Raising a lower bound a few operators at a time: 4 electrons in 5 orbitals of ZnO(CH₃)⁻ with its Zn–C bond stretched to 2.30 Å

ZnO(CH₃)⁻, linear at the metal, with its Zn–C bond stretched from 2.02 to 2.30 Å. Its heavy atoms lie along y. Bond lengths in Å: Zn–O 1.63. We keep 4 electrons in 5 localized RHF/def2-SVP orbitals, and freeze the other 44. Filled in the mean field: 1 = σ(Zn–O), 2 = pz(O). Empty: 3 = σ*(O–Zn–C), 4 = px(Zn), 5 = pz(Zn).

Let a_p and b_p remove an up and a down electron from orbital p, and E_pq = a_p†a_q + b_p†b_q. Then H = Σ h_pq E_pq + ½ Σ (pq|rs) (E_pq E_rs − δ_qr E_ps) is defined by these rounded integrals, with h_pq = h_qp and (pq|rs) = (qp|rs) = (rs|pq). Any others are set to zero. That can drop small repulsion integrals, apart from their mean field, which we add to h. With that and the rounding, this H is only a model of the active space. Energies are in millihartree.
h11 = −2456, h22 = −1908, h33 = −708, h44 = −815, h55 = −791, h13 = −362, h25 = 333
(11|11) = 752, (11|22) = 612, (11|33) = 326, (11|44) = 352, (11|55) = 352, (22|22) = 663, (22|33) = 282, (22|44) = 313, (22|55) = 330, (33|33) = 347, (33|44) = 302, (33|55) = 302, (44|44) = 347, (44|55) = 309, (55|55) = 347
(12|12) = 81, (13|13) = 57, (14|14) = 17, (15|15) = 17, (23|23) = 9, (24|24) = 6, (25|25) = 65, (34|34) = 42, (35|35) = 42, (45|45) = 19
(11|13) = 142, (11|25) = −101, (22|13) = 116, (22|25) = −139, (33|13) = 5, (33|25) = −2, (44|13) = 8, (44|25) = −6, (55|13) = 8
(12|15) = −8, (12|23) = 12, (12|35) = −22, (13|25) = −46, (14|34) = −15, (15|23) = −10, (15|35) = −15, (23|35) = 7, (24|45) = 3

E₀ is the lowest energy of this finite-basis H for N↑ = 2 up and N↓ = 2 down electrons. Write u_p = a_p†a_p and d_p = b_p†b_p for the occupations. ⟨H⟩ is linear in the moments, the expectation values of normal-ordered products, which make up the reduced density matrices (RDMs). As H is real, we can take the state to be real, so that a product and its adjoint have the same moment. We also average every state over exchanging up and down, so that ⟨d1⟩ = ⟨u1⟩ and so on. Minimizing ⟨H⟩ over all values of the moments that meet a chosen set of necessary conditions is a semidefinite program, and gives a lower bound (the variational 2-RDM method, or bootstrap).

The N-representability conditions that we impose are:
- Sum rules: ⟨(N↑ − 2)X⟩ = ⟨(N↓ − 2)X⟩ = 0, where X is 1, a_p†a_q or b_p†b_q.
- Box bounds: a product of occupations has a moment between 0 and 1, and any other moment is within ±0.5.
- ⟨A†A⟩ ≥ 0 for each single operator A that is a product of one or two creators or annihilators.
- The square O†O has ⟨O†O⟩ ≥ 0 for every real combination O of the operators in a chosen basis, so that their moment matrix ⟨A†B⟩ is positive semidefinite. It has a block for each way of changing N↑ and N↓, up to exchanging them: a†a (with b†b and 1), a†b, aa, ba, a†a†, a†b†, a and a†. Complete blocks give the P (pair), Q (hole pair) and G (particle–hole) conditions.

This H is small enough to diagonalize, so we do that first. To make a trial state, we take the main kets of the exact lowest state, and optimize and round their amplitudes. This trial state, which we don't normalize, gives an upper bound. In its kets, pq creates the singlet pair a_p†b_q† + a_q†b_p†, and pp creates a_p†b_p†.
ψ = 500|11 22⟩ − 37|11 55⟩ + 18|11 25⟩ − 15|22 33⟩ + 14|13 25⟩ − 5|13 55⟩ − 4|12 35⟩ − 4|13 22⟩ − 4|22 44⟩ − 3|22 55⟩ + 3|25 33⟩
Its energy is U ≈ −5039.089, and its correlation energy, counted from its first ket, is 12.1. The orbitals hold 1.99, 1.98, 0.01, 0.00 and 0.02 electrons. By the gap we mean U minus the lower bound, and by a gain or loss a rise or fall of the lower bound. We also solve with complete blocks beforehand, and use that bound and E₀ to judge our progress and decide when to stop.

We start with the operators that come nearest to annihilating ψ, those whose ⟨A†A⟩ in ψ is under 0.1 times its average over all states with this number and spin:
Block a†a: all but the constant, u1, u2, a3†a1, a3†a2, a4†a1, a4†a2, a5†a1, a5†a2, d1, d2, b3†b1, b3†b2, b4†b1, b4†b2, b5†b1 and b5†b2
Block a†b: all but a3†b1, a3†b2, a4†b1, a4†b2, a5†b1 and a5†b2
Block aa: all but a2a1
Block ba: all but b1a1, b2a1, b1a2 and b2a2
Block a†a†: all but a3†a4†, a3†a5† and a4†a5†
Block a†b†: all but a3†b3†, a3†b4†, a3†b5†, a4†b3†, a4†b4†, a4†b5†, a5†b3†, a5†b4† and a5†b5†
Block a: a3, a4, a5
Block a†: a1†, a2†
The bound is then −5382.

At each step we look for single operators or small groups that would rule out the current minimizer, and shortlist them, mainly by cheap estimates that use ψ. We try each candidate by solving again, and keep the one that raises the bound most per operator. Those that we show or work through are picked afterwards: the winner, and a sample that favours large gains and violations. Choices are made before rounding, and ties or very near ties are broken arbitrarily. Gains, losses and computed bounds follow from the rounded gaps, so a very small gain or loss shows as zero. Moments, matrix entries, weights and other diagnostics are each rounded from unrounded values, so they can disagree in the last digits, or show as zero when small. Numbers are computed in floating point unless they are called proved. Proved bounds are rounded outwards, and the windows between them come from the printed numbers, as do percentages. By the minimizer we mean the optimal moments, taken near their analytic centre if they aren't unique.

The dual solution is a certificate: it writes ⟨H⟩ as the bound plus nonnegative terms, such as weighted squares. A term's slack is its value in ψ, so the slacks add up to the gap and show where the bound, or ψ, falls short. In a tight certificate, an operator's square can therefore have a large weight only if the operator nearly annihilates ψ. A certificate's split into squares isn't unique, so squares that we quote in different places can come from different splits. In tables, O combines the new operators, and perhaps some already in the basis, so that its square has a negative average at the minimizer.

Step 1. The gap is 343. We try 30 candidates, and show 9.
Slack in each block or other part of the certificate, leaving out any that rounds to zero: box bounds 333, single operators 3, a†a 2, a†b 1, aa 1, ba 2, a†b† 1.
The off-diagonal moments that lower the minimizer's energy most, relative to ψ, are ⟨a1†b2†b5a3⟩ = 0.5 (0.04 in ψ; coefficient −184 in ⟨H⟩, counting every term with this moment), ⟨a1†a2†a5a3⟩ = 0.5 (0.03 in ψ; coefficient −144 in ⟨H⟩), ⟨a2†b2†b5a5⟩ = −0.5 (−0.07 in ψ; coefficient 130 in ⟨H⟩) and ⟨a1†b1†b3a3⟩ = −0.5 (−0.03 in ψ; coefficient 114 in ⟨H⟩).
add | O | ⟨O†O⟩ | in ψ | gain
a5†a2 | a1†a3 + b1†b3 − 0.7 a5†a2 | −0.91 | 0.41 | 210
a5†a2, b3†b1, b5†b2 | a1†a3 − 0.3 a5†a2 + 0.3 b3†b1 − 0.3 b5†b2 | −0.63 | 0.22 | 268
b5†b2 | a1†a3 − a2†a5 − 0.7 b5†b2 | −0.91 | 0.35 | 210
a4†b1 | a1†b4 − 0.4 a4†b1 | −0.24 | 0.15 | 17
a5†b1 | a1†b5 − 0.4 a5†b1 | −0.24 | 0.15 | 100
a5†b2 | a1†b3 + 0.4 a5†b2 | −0.24 | 0.15 | 80
b1a2 | b5a3 − 0.4 b1a2 | −0.24 | 0.15 | 106
b2a2 | b3a3 + b4a4 + 0.7 b2a2 | −0.91 | 0.49 | 75
a5†b3† | a1†b2† − 0.4 a5†b3† | −0.24 | 0.15 | 107
We keep a5†a2, which moves an electron from pz(O) to pz(Zn). The new certificate has a5†a2 in the square of b1†b3 + 0.78 a1†a3 − 0.71 b2†b5 − 0.21 a5†a2 + …, with weight 444, and its cross terms with a5†a2 supply all of the coefficient −184 of ⟨a1†b2†b5a3⟩ in ⟨H⟩.

Step 2. The gap is 133.0. We try 29 candidates, and show 8.
Terms with most slack, taking at most one from each block: 114(0.5 + ⟨a1†b1†b3a3⟩) has 54; 40(0.5 − ⟨a1†b2†b3a5⟩) has 20.
(a) The minimizer has ⟨a2†b2†b4a4⟩ = −0.5 (0.00 in ψ; coefficient 12 in ⟨H⟩), ⟨u2⟩ = 0.99, ⟨u4⟩ = 0 and ⟨u2u4⟩ = 0. For O = a2†a4 + 0.4 b4†b2,
⟨O†O⟩ = [⟨u4⟩ − ⟨u2u4⟩] + 0.16[⟨u2⟩ − ⟨u2u4⟩] + 0.8⟨a2†b2†b4a4⟩ = 0.00 + 0.16 − 0.40 = −0.24, against 0.16 in ψ.
Adding b4†b2 would constrain ⟨a2†b2†b4a4⟩, whose box-bound term has slack 6. It gains 6.0.
(b) The minimizer has ⟨a1†b1†b4a4⟩ = −0.5 (−0.01 in ψ; coefficient 34 in ⟨H⟩), ⟨a1†b1†b3a3⟩ = −0.5 (−0.03 in ψ; coefficient 114 in ⟨H⟩), ⟨u1d1⟩ = 0.98, ⟨u3d3⟩ = 0.00, ⟨u4d4⟩ = 0 and ⟨a3†b3†b4a4⟩ = 0.00. For O = b3a3 + b4a4 + 0.7 b1a1,
⟨O†O⟩ = ⟨u3d3⟩ + ⟨u4d4⟩ + 0.49⟨u1d1⟩ + 2⟨a3†b3†b4a4⟩ + 1.4⟨a1†b1†b3a3⟩ + 1.4⟨a1†b1†b4a4⟩ = 0.00 + 0.00 + 0.48 + 0.00 − 0.70 − 0.70 = −0.92, against 0.44 in ψ.
Adding b1a1 would constrain ⟨a1†b1†b3a3⟩, ⟨a1†b1†b5a5⟩ and ⟨a1†b1†b4a4⟩, whose box-bound terms have slack 54 + 17 + 17 = 88. It gains 84.3.
(c) The minimizer has ⟨u1⟩ = 0.99, ⟨u3⟩ = 0.01 and ⟨u1d3⟩ = 0.01. For O = a1†b3 − 0.4 a3†b1,
⟨O†O⟩ = [⟨u3⟩ − ⟨u1d3⟩] + 0.16[⟨u1⟩ − ⟨u1d3⟩] + 0.8⟨a1†b1†b3a3⟩ = 0.00 + 0.16 − 0.40 = −0.24, against 0.14 in ψ.
Adding a3†b1 would constrain ⟨a1†b1†b3a3⟩ and ⟨a1†b2†b3a5⟩, whose box-bound terms have slack 54 + 20 = 74. It gains 70.9.
Gains from other candidates: a3†a1 → 55.8; a5†a1 → 35.7; b5†b1 → 35.7; a3†b3† → 60.5; a3†b3†, a4†b4† and a5†b5† → 100.6.
We keep b1a1, which takes a pair from σ(Zn–O).

Step 3. The gap is 48.7. We try 25 candidates, and show 9.
Terms with most slack: 40(0.5 − ⟨a1†b2†b3a5⟩) has 20; 18(0.5 + ⟨a2†b2†b3a3⟩) has 9; the square of b1†b3 + 0.74 a1†a3 − 0.72 b2†b5 − 0.68 u4 + … with weight 425 has 7.
(a) The minimizer has ⟨a1†b2†b3a5⟩ = 0.5 (0.01 in ψ; coefficient −40 in ⟨H⟩), ⟨u2⟩ = 0.99, ⟨u5⟩ = 0.01, ⟨u1u5⟩ = 0.01 and ⟨u2u3⟩ = 0.01. For O = b1†b5 − 0.4 a3†a2,
⟨O†O⟩ = [⟨u5⟩ − ⟨u1u5⟩] + 0.16[⟨u2⟩ − ⟨u2u3⟩] − 0.8⟨a1†b2†b3a5⟩ = 0.00 + 0.16 − 0.40 = −0.24, against 0.15 in ψ.
Adding a3†a2 would constrain ⟨a1†b2†b3a5⟩ and ⟨a2†b2†b3a3⟩, whose box-bound terms have slack 19.7 + 9.0 = 28.7. It gains 28.6.
(b) The minimizer has ⟨u1d2⟩ = 0.98 and ⟨u3d5⟩ = 0.00. For O = b5a3 − 0.4 b1a2,
⟨O†O⟩ = ⟨u3d5⟩ + 0.16⟨u1d2⟩ − 0.8⟨a1†b2†b3a5⟩ = 0.00 + 0.16 − 0.40 = −0.24, against 0.15 in ψ.
Adding b1a2 would constrain ⟨a1†b2†b3a5⟩, whose box-bound term has slack 19.7. It gains 22.4.
(c) For O = a1†a5 − 0.4 b3†b2,
⟨O†O⟩ = [⟨u5⟩ − ⟨u1u5⟩] + 0.16[⟨u2⟩ − ⟨u2u3⟩] − 0.8⟨a1†b2†b3a5⟩ = 0.00 + 0.16 − 0.40 = −0.24, against 0.15 in ψ.
Adding b3†b2 would constrain ⟨a1†b2†b3a5⟩ and ⟨a2†b2†b3a3⟩, whose box-bound terms have slack 19.7 + 9.0 = 28.7. It gains 28.6.
Gains from other candidates: a5†a1 → 19.2; b4†b2 → 5.7; a5†b2 → 18.4; a3†b3† → 10.1; a3†b3† and a4†b4† → 16.0; a5†b3† → 19.6.
We keep a3†a2, which moves an electron from pz(O) to σ*(O–Zn–C). The new certificate has a3†a2 in the square of a1†a5 − 0.68 b1†b5 − 0.45 b1†b2 + 0.1 a3†a2 + …, with weight 299, and its cross terms with a3†a2 supply all of the coefficient −40 of ⟨a1†b2†b3a5⟩ in ⟨H⟩.

Step 4. The gap is 20.07. We try 25 candidates.
Slack by part: box bounds 6.0, a†a 9.3, a†b 0.4, aa 0.1, ba 3.8, a†b† 0.5.
Terms with most slack: the square of b1†b3 − 0.74 b2†b5 + 0.45 a1†a3 − 0.41 u4 + … with weight 463 has 7; 12(0.5 + ⟨a2†b2†b4a4⟩) has 6; the square of b3a3 + 0.5 b5a5 + 0.26 b4a4 + 0.15 b5a2 + … with weight 467 has 2.8.
Off the diagonal, the energy is lowered most by ⟨a2†a5⟩ = 0.023 (0.032 in ψ; coefficient 1332 in ⟨H⟩), ⟨a1†b2†b5a3⟩ = 0.09 (0.04 in ψ; coefficient −184 in ⟨H⟩), ⟨d1a1†a3⟩ = −0.021 (−0.005 in ψ; coefficient 568 in ⟨H⟩) and ⟨d2a1†a3⟩ = −0.022 (−0.006 in ψ; coefficient 464 in ⟨H⟩).
As a check, we then solve for each operator not yet in block a†a, with these gains: the constant → 0.57; u1 → 0.57; u2 → 0.57; a3†a1 → 5.08; a4†a1 → 0.07; a4†a2 → 5.77; a5†a1 → 0.79; d1 → 0.58; d2 → 0.56; b3†b1 → 3.44; b3†b2 → 0.89; b4†b1 → 0.07; b4†b2 → 5.77; b5†b1 → 0.89; b5†b2 → 2.23.
And for each not yet in block a†b: a3†b1 → 1.78; a3†b2 → 1.10; a4†b1 → 0.01; a4†b2 → 5.78; a5†b1 → 0.97; a5†b2 → 2.29.
And for each not yet in block aa: a2a1 → 0.06.
And for each not yet in block ba: b2a1 → 3.13; b1a2 → 3.13; b2a2 → 8.25.
And for each not yet in block a†a†: a3†a4† → 0.00; a3†a5† → 0.06; a4†a5† → 0.00.
And for each not yet in block a†b†: a3†b3† → 1.50; a3†b4† → 0.00; a3†b5† → 1.03; a4†b3† → 0.00; a4†b4† → 5.80; a4†b5† → 0.00; a5†b3† → 1.03; a5†b4† → 0.00; a5†b5† → 1.62.
The best of these is also the best of our candidates. We keep b2a2, which takes a pair from pz(O). To see why b5a5 and b2a2 go together, note that b5a5|11 55⟩ = b2a2|11 22⟩. These kets have amplitudes −37 and 500 in ψ, so they cancel in b5a5 + 0.074 b2a2. Its square averages to 0.00026 in ψ, against 0.0056 for b5a5 alone. The new certificate has b2a2 in the square of b5a5 + 0.24 b3a3 + 0.19 b4a4 + 0.07 b2a2 + …, with weight 449, and its cross terms with b2a2 supply all of the coefficient 12 of ⟨a2†b2†b4a4⟩ in ⟨H⟩.

If a square averages to −v at the minimizer, forcing it up to zero should raise the bound by about kv²/2, where k is its stiffness. A new operator often gains more than that, since it allows other squares too. One extra solve gives the stiffness of every square: 1/k = gᵀ(∇²Φ)⁻¹g, where g is the gradient of that average with respect to the independent moments, and Φ = −μ Σ log det is the interior-point solver's barrier, summed over the blocks and scalar inequalities, at the central path's point with μ = gap/200. These estimates can be a poor guide, so we leave them out at steps where box bounds account for much of the gap, and out of a step's table, or its set of worked examples, if that has an estimate far above the gap.

Step 5. The gap is 11.82. We try 29 candidates, and show 7.
Slack by part: a†a 7.3, a†b 0.5, aa 0.3, ba 3.0, a†b† 0.7.
Terms with most slack: the square of b1†b3 − 0.37 b2†b5 − 0.34 d5 + 0.34 a1†a3 + … with weight 656 has 5.0; the square of b3a3 + 0.34 b5a5 + 0.29 b4a4 + 0.1 b1a1 + … with weight 586 has 2.4.
The minimizer has ⟨a1†b2†b3a5⟩ = 0.05 (0.01 in ψ; coefficient −40 in ⟨H⟩) and ⟨u2u3⟩ = 0.007 (0.002 in ψ). For A = b2†b3, B = a2†a3 and C = b5†b1,
⟨A†A⟩ = ⟨u3⟩ − ⟨u2u3⟩ = 0.0035
⟨A†B⟩ = ⟨a2†b3†b2a3⟩ = 0.0011, ⟨B†B⟩ = ⟨u3⟩ − ⟨u2u3⟩ = 0.004
⟨A†C⟩ = −⟨a1†a2†a5a3⟩ = −0.058, ⟨B†C⟩ = ⟨a1†b2†b3a5⟩ = 0.054, ⟨C†C⟩ = ⟨u1⟩ − ⟨u1u5⟩ = 0.98
So O = A − 0.9B + 0.1C has ⟨O†O⟩ = −0.0068, against 0.0056 in ψ.
Adding b5†b1 would give the enlarged matrix the lowest eigenvalue −0.0054, whose eigenvector's square has stiffness 15000, which suggests a gain of 0.22. It gains 0.81.
Other candidates:
add | lowest eigenvector of the enlarged matrix | eigenvalue −v | eigenvector's square in ψ | k | kv²/2 | gain
a3†a1 | 0.7 b2†b5 − 0.6 b1†b3 + 0.4 a2†a5 − 0.1 a3†a1 + … | −0.017 | 0.012 | 25000 | 3.6 | 5.15
b3†b1 | 0.7 b2†b5 + 0.5 a2†a5 − 0.5 a1†a3 − 0.1 b3†b1 + … | −0.014 | 0.013 | 22000 | 2.2 | 3.52
b2a1 | 0.9 b5a3 + 0.5 b3a5 − 0.1 b2a1 + 0.08 b3a2 + … | −0.010 | 0.0055 | 48000 | 2.4 | 3.59
a3†b3† | a1†b1† + 0.08 a3†b3† + 0.03 a1†b3† + 0.03 a3†b1† + … | −0.0060 | 0.0028 | 53000 | 1.0 | 1.40
a3†b5† | 0.8 a1†b2† + 0.6 a2†b1† + 0.2 a2†b3† − 0.1 a3†b5† + … | −0.0086 | 0.0056 | 28000 | 1.0 | 1.13
a5†b3† | 0.8 a2†b1† + 0.6 a1†b2† + 0.2 a3†b2† − 0.1 a5†b3† + … | −0.0086 | 0.0056 | 28000 | 1.0 | 1.13
We keep a3†a1, which moves an electron from σ(Zn–O) to σ*(O–Zn–C).

Step 6. The gap is 6.67. We try 31 candidates, and show 9.
Slack by part: a†a 5.0, a†b 0.4, ba 0.9, a†b† 0.4.
Terms with most slack: the square of a1†a5 − 0.79 b1†b5 − 0.47 b1†b2 + 0.4 b5†b3 + … with weight 290 has 2.1; the square of b5a5 + 0.94 b4a4 + 0.54 b3a3 + 0.17 b5a2 + … with weight 266 has 0.5.
The minimizer has ⟨u2d2⟩ = 0.979 (0.988 in ψ) and ⟨u1d1⟩ = 0.987 (0.994 in ψ). For A = a2†b2†, B = a1†b1† and C = a5†b5†,
⟨A†A⟩ = 1 − 2⟨u2⟩ + ⟨u2d2⟩ = 0.0041
⟨A†B⟩ = ⟨a1†b1†b2a2⟩ = 0.0003, ⟨B†B⟩ = 1 − 2⟨u1⟩ + ⟨u1d1⟩ = 0.0005
⟨A†C⟩ = ⟨a2†b2†b5a5⟩ = −0.073, ⟨B†C⟩ = ⟨a1†b1†b5a5⟩ = −0.026, ⟨C†C⟩ = 1 − 2⟨u5⟩ + ⟨u5d5⟩ = 0.98
So O = A + 0.7B + 0.1C has ⟨O†O⟩ = −0.0037, against 0.0012 in ψ.
Adding a5†b5† would give eigenvalue −0.0027 and stiffness 50000, so we expect 0.18. It gains 0.35.
Other candidates:
add | eigenvector | −v | in ψ | k | kv²/2 | gain
u2, b5†b2 | 0.6 b1†b3 − 0.4 a2†a5 + 0.4 a1†a3 − 0.4 b2†b5 + … | −0.010 | 0.0056 | 27000 | 1.4 | 3.45
d1, b5†b2 | 0.6 b1†b3 − 0.4 a2†a5 + 0.4 a1†a3 − 0.4 b2†b5 + … | −0.010 | 0.0057 | 25000 | 1.3 | 3.42
d2 | 0.7 b2†b5 − 0.6 b1†b3 − 0.3 a1†a3 − 0.07 d2 + … | −0.0042 | 0.0051 | 36000 | 0.32 | 1.05
d2, b3†b1, b5†b2 | 0.5 a2†a5 + 0.5 b2†b5 − 0.4 a1†a3 − 0.4 b1†b3 + … | −0.016 | 0.0050 | 19000 | 2.4 | 3.94
d2, b5†b2 | 0.6 b1†b3 − 0.4 a2†a5 + 0.4 a1†a3 − 0.4 b2†b5 + … | −0.010 | 0.0056 | 28000 | 1.4 | 3.46
b3†b2 | 0.7 a1†a5 − 0.7 b1†b5 − 0.1 a1†a2 − 0.08 b3†b2 + … | −0.0053 | 0.0064 | 91000 | 1.3 | 1.04
b4†b1 | a1†a4 + 0.02 b4†b1 + … | −0.00035 | 0.00015 | 460000 | 0.03 | 0.11
b2a1 | 0.7 b5a3 + 0.7 b3a5 + 0.2 b3a2 − 0.07 b2a1 + … | −0.0037 | 0.0025 | 93000 | 0.64 | 1.01
We keep d2 and b5†b2.

Step 7. The gap is 3.21. We try 28 candidates, and show 7.
Terms with most slack: the square of b1†b3 − 0.44 b2†b5 − 0.28 u4 − 0.19 u3 + … with weight 846 has 0.7; the square of b5a5 + 0.82 b4a4 + 0.24 b3a3 + 0.14 b5a2 + … with weight 312 has 0.5; the square of a1†b1† + 0.77 a2†b2† − 0.37 a2†b5† − 0.37 a5†b2† + … with weight 107 has 0.28.
The minimizer has ⟨a1†b1†b5a5⟩ = −0.034 (−0.006 in ψ; coefficient 34 in ⟨H⟩) and ⟨u1d1⟩ = 0.990 (0.994 in ψ). For A = a2†b2†, B = a1†b1† and C = a5†b5†,
⟨A†A⟩ = 1 − 2⟨u2⟩ + ⟨u2d2⟩ = 0.0029
⟨A†B⟩ = ⟨a1†b1†b2a2⟩ = 0.0001, ⟨B†B⟩ = 1 − 2⟨u1⟩ + ⟨u1d1⟩ = 0.000
⟨A†C⟩ = ⟨a2†b2†b5a5⟩ = −0.071, ⟨B†C⟩ = ⟨a1†b1†b5a5⟩ = −0.034, ⟨C†C⟩ = 1 − 2⟨u5⟩ + ⟨u5d5⟩ = 0.99
So O = A + 0.8B + 0.1C has ⟨O†O⟩ = −0.0067, against 0.0013 in ψ.
Adding a5†b5† would give eigenvalue −0.0044 and stiffness 71000, so we expect 0.69. It gains 0.73.
Other candidates:
add | eigenvector | −v | in ψ | k | kv²/2 | gain
a5†a1, b3†b2, b5†b1 | 0.5 a2†a3 − 0.5 b2†b3 − 0.5 a1†a5 + 0.5 b1†b5 + … | −0.0065 | 0.0029 | 32000 | 0.68 | 1.25
b3†b1 | 0.7 a2†a5 + 0.6 b2†b5 − 0.2 b1†b3 − 0.06 b3†b1 + … | −0.0020 | 0.0010 | 200000 | 0.40 | 0.48
b3†b2 | 0.7 a1†a5 − 0.7 b1†b5 − 0.06 a2†a3 − 0.05 b3†b2 + … | −0.0023 | 0.0015 | 250000 | 0.66 | 0.68
b5†b1 | 0.6 a1†a5 + 0.6 b2†b3 − 0.5 a2†a3 + 0.06 b5†b1 + … | −0.0033 | 0.0018 | 65000 | 0.35 | 0.60
b2a1 | 0.8 b5a3 + 0.6 b3a5 + 0.1 b3a2 − 0.06 b2a1 + … | −0.0030 | 0.0012 | 230000 | 1.0 | 1.17
b2a1, b1a2 | 0.7 b5a3 + 0.7 b3a5 − 0.06 b2a1 − 0.06 b1a2 + … | −0.0061 | 0.0015 | 62000 | 1.2 | 1.70
We keep b2a1, which takes a pair from σ(Zn–O) and pz(O). Note that b5a3|13 25⟩ = b2a1|11 22⟩. These kets have amplitudes 14 and 500 in ψ, so they cancel in b5a3 − 0.028 b2a1. Its square averages to 0.00029 in ψ, against 0.0015 for b5a3 alone. The new certificate has b2a1 in the square of b5a3 + 0.16 b2a3 + 0.1 b3a5 − 0.04 b2a1 + …, with weight 774, and its cross terms with b2a1 supply −57 of the coefficient −184 of ⟨a1†b2†b5a3⟩ in ⟨H⟩.

Step 8. The gap is 2.044. We try 26 candidates.
Slack by part: a†a 1.06, a†b 0.25, aa 0.03, ba 0.52, a†b† 0.18.
Terms with most slack: the square of b1†b3 − 0.34 a2†a5 − 0.34 b2†b5 − 0.22 u3 + … with weight 765 has 0.5; the square of b5a5 + 0.81 b4a4 + 0.3 b3a3 + 0.17 b5a2 + … with weight 374 has 0.40; the square of a1†b1† + 0.79 a2†b2† − 0.5 a2†b5† − 0.5 a5†b2† + … with weight 53 has 0.16.
As a check, we then solve for each operator not yet in block a†a, with these gains: the constant → 0.124; u1 → 0.102; u2 → 0.068; a4†a1 → 0.097; a4†a2 → 0.000; a5†a1 → 0.411; d1 → 0.124; b3†b1 → 0.452; b3†b2 → 0.413; b4†b1 → 0.097; b4†b2 → 0.000; b5†b1 → 0.410.
And for each not yet in block a†b: a3†b1 → 0.023; a3†b2 → 0.003; a4†b1 → 0.004; a4†b2 → 0.000; a5†b1 → 0.106; a5†b2 → 0.188.
And for each not yet in block ba: b1a2 → 0.533.
And for each not yet in block a†b†: a3†b3† → 0.054; a3†b4† → 0.000; a3†b5† → 0.011; a4†b3† → 0.000; a4†b4† → 0.027; a4†b5† → 0.000; a5†b3† → 0.011; a5†b4† → 0.000; a5†b5† → 0.401.
The same check in blocks aa and a†a† gives only gains that round to zero.
The best of these is also the best of our candidates. We keep b1a2, which takes a pair from σ(Zn–O) and pz(O). Note that b3a5|13 25⟩ = b1a2|11 22⟩. These kets have amplitudes 14 and 500 in ψ, so they cancel in b3a5 − 0.028 b1a2. Its square averages to 0.00029 in ψ, against 0.0015 for b3a5 alone. The new certificate has b1a2 in the square of b3a5 + 0.63 b5a3 + 0.18 b3a2 − 0.04 b1a2 + …, with weight 335, and its cross terms with b1a2 supply −18 of the coefficient −40 of ⟨a1†b2†b3a5⟩ in ⟨H⟩.

Step 9. The gap is 1.511. We try 24 candidates, and show 8.
Slack by part: a†a 0.65, a†b 0.19, aa 0.03, ba 0.47, a†b† 0.17.
Off the diagonal, the energy is lowered most by ⟨a2†a5⟩ = 0.0310 (0.0316 in ψ; coefficient 1332 in ⟨H⟩), ⟨a1†b1†b5a5⟩ = −0.027 (−0.006 in ψ; coefficient 34 in ⟨H⟩), ⟨a1†b1†b3a3⟩ = −0.0325 (−0.0292 in ψ; coefficient 114 in ⟨H⟩) and ⟨d1a1†a3⟩ = −0.0056 (−0.0049 in ψ; coefficient 568 in ⟨H⟩).
The minimizer has ⟨a1†b1†b5a5⟩ = −0.027 (−0.006 in ψ; coefficient 34 in ⟨H⟩) and ⟨a1†b1†b2a2⟩ = −0.0008 (0.0004 in ψ; coefficient 162 in ⟨H⟩). For A = a2†b2†, B = a1†b1† and C = a5†b5†,
⟨A†A⟩ = 1 − 2⟨u2⟩ + ⟨u2d2⟩ = 0.0055
⟨A†B⟩ = ⟨a1†b1†b2a2⟩ = −0.0008, ⟨B†B⟩ = 1 − 2⟨u1⟩ + ⟨u1d1⟩ = 0.0019
⟨A†C⟩ = ⟨a2†b2†b5a5⟩ = −0.075, ⟨B†C⟩ = ⟨a1†b1†b5a5⟩ = −0.027, ⟨C†C⟩ = 1 − 2⟨u5⟩ + ⟨u5d5⟩ = 0.99
So O = A + 0.8B + 0.1C has ⟨O†O⟩ = −0.0040, against 0.0013 in ψ.
Adding a5†b5† would give eigenvalue −0.0027 and stiffness 87000, so we expect 0.32. It gains 0.358.
Other candidates:
add | eigenvector | −v | in ψ | k | kv²/2 | gain
1 | 0.5 a1†a3 + 0.4 a2†a5 − 0.4 d5 + 0.4 + … | −0.00039 | 0.00010 | 760000 | 0.058 | 0.091
a4†a1 | b1†b4 + 0.08 b3†b4 + 0.018 a4†a1 + … | −0.00033 | 0.00011 | 990000 | 0.054 | 0.104
a5†a1, b3†b2, b5†b1 | 0.6 a1†a5 − 0.6 b1†b5 − 0.4 a2†a3 + 0.4 b2†b3 + … | −0.0020 | 0.00065 | 120000 | 0.24 | 0.473
b3†b1 | 0.6 a2†a5 + 0.6 b2†b5 − 0.3 b1†b3 − 0.05 b3†b1 + … | −0.0013 | 0.00013 | 510000 | 0.43 | 0.405
b4†b1 | a1†a4 + 0.08 a3†a4 + 0.018 b4†b1 + … | −0.00033 | 0.00011 | 990000 | 0.054 | 0.104
b5†b1 | 0.8 a1†a5 + 0.5 b2†b3 − 0.1 a2†a3 + 0.04 b5†b1 + … | −0.0013 | 0.00052 | 240000 | 0.20 | 0.367
a5†b1 | 0.7 a2†b3 − 0.4 a5†b3 − 0.4 a1†b5 + 0.04 a5†b1 + … | −0.00071 | 0.00032 | 170000 | 0.043 | 0.073
We keep b3†b1, which moves an electron from σ(Zn–O) to σ*(O–Zn–C).

Step 10. The gap is 1.106. We try 21 candidates, and show 7.
(a) The minimizer has ⟨a1†b1†b5a5⟩ = −0.025 (−0.006 in ψ; coefficient 34 in ⟨H⟩) and ⟨u1u5⟩ = 0.0085 (0.0081 in ψ). For A = a1†a5, B = b2†b3, C = b5†b1 and D = a3†a2,
⟨A†A⟩ = ⟨u5⟩ − ⟨u1u5⟩ = 0.00084
⟨A†B⟩ = ⟨a1†b3†b2a5⟩ = 0.00017, ⟨B†B⟩ = ⟨u3⟩ − ⟨u2u3⟩ = 0.0007
⟨A†C⟩ = ⟨a1†b1†b5a5⟩ = −0.025, ⟨B†C⟩ = −⟨a1†a2†a5a3⟩ = −0.025, ⟨C†C⟩ = ⟨u1⟩ − ⟨u1u5⟩ = 0.99
⟨A†D⟩ = −⟨a1†a2†a5a3⟩ = −0.025, ⟨B†D⟩ = ⟨a2†b2†b3a3⟩ = −0.007, ⟨C†D⟩ = ⟨a1†b3†b2a5⟩ = 0.00, ⟨D†D⟩ = ⟨u2⟩ − ⟨u2u3⟩ = 0.99
So O = A + 0.7B + 0.04C + 0.03D has ⟨O†O⟩ = −0.0013, against 0.00056 in ψ.
Adding b5†b1 would give eigenvalue −0.0011 and stiffness 330000, so we expect 0.20. It gains 0.333.
(b) The minimizer has ⟨a1†b1†b5a5⟩ = −0.025 (−0.006 in ψ; coefficient 34 in ⟨H⟩) and ⟨a1†b1†b2a2⟩ = −0.0008 (0.0004 in ψ; coefficient 162 in ⟨H⟩). For A = a2†b2†, B = a1†b1† and C = a5†b5†,
⟨A†A⟩ = 1 − 2⟨u2⟩ + ⟨u2d2⟩ = 0.0059
⟨A†B⟩ = ⟨a1†b1†b2a2⟩ = −0.0008, ⟨B†B⟩ = 1 − 2⟨u1⟩ + ⟨u1d1⟩ = 0.0015
⟨A†C⟩ = ⟨a2†b2†b5a5⟩ = −0.075, ⟨B†C⟩ = ⟨a1†b1†b5a5⟩ = −0.025, ⟨C†C⟩ = 1 − 2⟨u5⟩ + ⟨u5d5⟩ = 0.99
So O = A + 0.9B + 0.1C has ⟨O†O⟩ = −0.0039, against 0.0015 in ψ.
Adding a5†b5† would give eigenvalue −0.0025 and stiffness 100000, so we expect 0.31. It gains 0.339.
Gains from other candidates: a5†a1 → 0.185; a3†b1 → 0.026; a3†b1 and a5†b2 → 0.128; a2a1 → 0.013; a3†b3† → 0.109.
We keep a5†b5†, which puts a pair into pz(Zn). Note that a2†b2†|11 55⟩ = a5†b5†|11 22⟩. These kets have amplitudes −37 and 500 in ψ, so they cancel in a2†b2† + 0.074 a5†b5†. Its square averages to 0.00023 in ψ, against 0.0056 for a2†b2† alone. The new certificate has a5†b5† in the square of a2†b2† + 0.81 a1†b1† + 0.2 a1†b3† + 0.07 a5†b5† + …, with weight 121, and its cross terms with a5†b5† supply 14 of the coefficient 34 of ⟨a1†b1†b5a5⟩ in ⟨H⟩.

Step 11. The gap is 0.767. We try 24 candidates, and show 9.
add | eigenvector | −v | in ψ | k | kv²/2 | gain
u2 | 0.5 u2 − 0.5 d2 + 0.3 u5 − 0.3 d5 + … | −0.00041 | 0.00013 | 330000 | 0.028 | 0.032
a4†a1 | b1†b4 + 0.06 b3†b4 + 0.02 a4†a1 + … | −0.00039 | 0.00015 | 1100000 | 0.084 | 0.128
b3†b2 | 0.7 a1†a5 − 0.7 b1†b5 + 0.1 a1†a2 − 0.03 b3†b2 + … | −0.00043 | 0.000092 | 900000 | 0.083 | 0.076
b4†b1 | a1†a4 + 0.06 a3†a4 + 0.02 b4†b1 + … | −0.00039 | 0.00015 | 1100000 | 0.084 | 0.128
a3†b1, a5†b2 | 0.7 a1†b3 − 0.6 a2†b5 − 0.2 a2†b2 − 0.2 a1†b1 + … | −0.0016 | 0.00009 | 150000 | 0.19 | 0.236
a5†b2 | 0.8 a2†b5 − 0.5 a1†b3 + 0.3 a2†b2 − 0.05 a5†b2 + … | −0.00063 | 0.00041 | 300000 | 0.060 | 0.062
a3†b3† | 0.8 a1†b1† + 0.5 a2†b2† + 0.1 a1†b3† + 0.03 a3†b3† + … | −0.00091 | 0.00021 | 470000 | 0.19 | 0.179
a3†b5† | 0.8 a1†b2† + 0.5 a2†b1† + 0.3 a2†b3† − 0.03 a3†b5† + … | −0.00016 | 0.00038 | 230000 | 0.003 | 0.004
a4†b4† | 0.7 a1†b1† + 0.6 a2†b2† + 0.2 a1†b3† + 0.018 a4†b4† + … | −0.00030 | 0.00064 | 1100000 | 0.050 | 0.049
We keep a3†b3†, which puts a pair into σ*(O–Zn–C). Note that a1†b1†|22 33⟩ = a3†b3†|11 22⟩. These kets have amplitudes −15 and 500 in ψ, so they cancel in a1†b1† + 0.03 a3†b3†. Its square averages to 0.00020 in ψ, against 0.0011 for a1†b1† alone. The new certificate has a3†b3† in the square of a1†b1† + 0.46 a2†b2† + 0.13 a1†b3† + 0.03 a3†b3† + …, with weight 245, and its cross terms with a3†b3† supply 7.5 of the coefficient 18 of ⟨a2†b2†b3a3⟩ in ⟨H⟩.

Step 12. The gap is 0.588. We try 23 candidates, and show 9.
Terms with most slack: the square of b4a4 + 0.38 b3a3 + 0.25 b5a5 + 0.05 b5a2 + … with weight 663 has 0.16; the square of a3†b3 + 0.95 a1†b1 + 0.28 a5†b5 − 0.18 a4†b4 + … with weight 192 has 0.07.
add | eigenvector | −v | in ψ | k | kv²/2 | gain
a4†a1 | b1†b4 + 0.08 b3†b4 + 0.019 a4†a1 + … | −0.00034 | 0.00012 | 1200000 | 0.069 | 0.098
a5†a1 | 0.6 a2†a3 + 0.6 b1†b5 + 0.3 a1†a5 + 0.025 a5†a1 + … | −0.00020 | 0.00017 | 580000 | 0.012 | 0.029
d1 | 0.7 a2†a5 + 0.4 d3 − 0.3 d2 + 0.3 d1 + … | −0.00023 | 0.00010 | 390000 | 0.010 | 0.018
b3†b2 | 0.7 a1†a5 − 0.7 b1†b5 + 0.2 a1†a2 − 0.03 b3†b2 + … | −0.00042 | 0.000041 | 960000 | 0.085 | 0.076
a3†b1, a5†b2 | 0.7 a1†b3 − 0.7 a2†b5 − 0.2 a2†b2 − 0.1 a1†b1 + … | −0.0015 | 0.00008 | 170000 | 0.19 | 0.242
a5†b2 | 0.8 a2†b5 − 0.4 a1†b3 + 0.4 a2†b2 − 0.05 a5†b2 + … | −0.00069 | 0.00037 | 370000 | 0.088 | 0.097
a2a1 | a5a3 − 0.3 a3a2 − 0.022 a2a1 + … | −0.000048 | 0.000015 | 2300000 | 0.003 | 0.003
a3†b5†, a5†b3† | 0.7 a1†b2† + 0.7 a2†b1† + 0.1 a2†b3† + 0.1 a3†b2† + … | −0.0011 | 0.00006 | 130000 | 0.079 | 0.123
a4†b4† | 0.9 a1†b1† + 0.3 a2†b2† + 0.1 a1†b3† + 0.019 a4†b4† + … | −0.00037 | 0.00020 | 1200000 | 0.082 | 0.086
We keep a3†b1 and a5†b2. The new certificate has a3†b1 in the square of a2†b5 − 0.73 a1†b3 + 0.32 a2†b2 + 0.03 a3†b1 + …, with weight 163, and its cross terms with a3†b1 supply −10 of the coefficient −40 of ⟨a1†b2†b3a5⟩ in ⟨H⟩.

With 14 operators added, the bound is −5039.435 and the gap is 0.346. We stop here, because little is left to gain in this way.

To judge what completing one block would gain, we can add up kv²/2 over the negative eigenvectors that it would have at the last minimizer:
block | lowest eigenvalue | Σ kv²/2 | gain
a†a | −0.00036 | 0.20 | 0.164
a†b | −0.00020 | 0.020 | 0.059
aa | −0.000043 | 0.004 | 0.004
a†a† | −0.000038 | 0.003 | 0.003
a†b† | −0.00037 | 0.074 | 0.082
Completing every block, which gives all of P, Q and G, would leave a gap of 0.145. Adding the T1 and T2 conditions as well, ⟨O†O + OO†⟩ ≥ 0 for every cubic O, would leave 0.065.

Call an orbital full if it holds over 1.5 electrons in ψ, empty if under 0.5, and otherwise half-full. This is what the bound loses when a whole class of operators is taken out of the basis, leaving aside the constant and any linear operators:
takes electrons from | puts them into | operators | loss
full | full | 9 | 3.80
empty | full | 18 | 75.6
full | empty | 7 | 75.3
empty | empty | 27 | 1.330
empty, full | – | 18 | 0.501
empty, empty | – | 12 | 23.76
full, full | – | 4 | 23.54
– | full, full | 5 | 0.641
– | empty, full | 18 | 0.043
– | empty, empty | 2 | 0.632

The sum-of-squares certificate for the conditions that we chose, rounded to rational numbers and verified in exact arithmetic, proves E₀ ≥ −5039.435. These are some of its main squares:
weight | operator | slack
466 | a1†a3 − 0.41 u4 + 0.38 b1†b3 + 0.25 d4 + … | 0.019
350 | b1†b3 − 0.41 u4 + 0.29 d4 − 0.27 b2†b5 + … | 0.007
265 | b5a5 + 0.21 b5a2 + 0.21 b2a5 + 0.06 b2a2 + … | 0.017
195 | a1†b1† + 0.68 a2†b2† − 0.08 a2†b5† − 0.08 a5†b2† + … | 0.023
183 | b2†b5 + 0.99 u4 − 0.92 d4 + 0.64 a2†a5 + … | 0.017
163 | a2†b5 − 0.73 a1†b3 + 0.31 a2†b2 + 0.28 a1†b1 + … | 0.002
Since a1†a3 takes an electron from the nearly empty σ*(O–Zn–C), it nearly annihilates ψ, and its square averages to only 0.0032 there.

With the trial state, we have proved −5039.435 ≤ E₀ ≤ −5039.089, a window of 0.346, or 2.9% of ψ's correlation energy. Our earlier diagonalization gave E₀ ≈ −5039.153, so the lower bound is off by 0.282 and the upper by 0.064.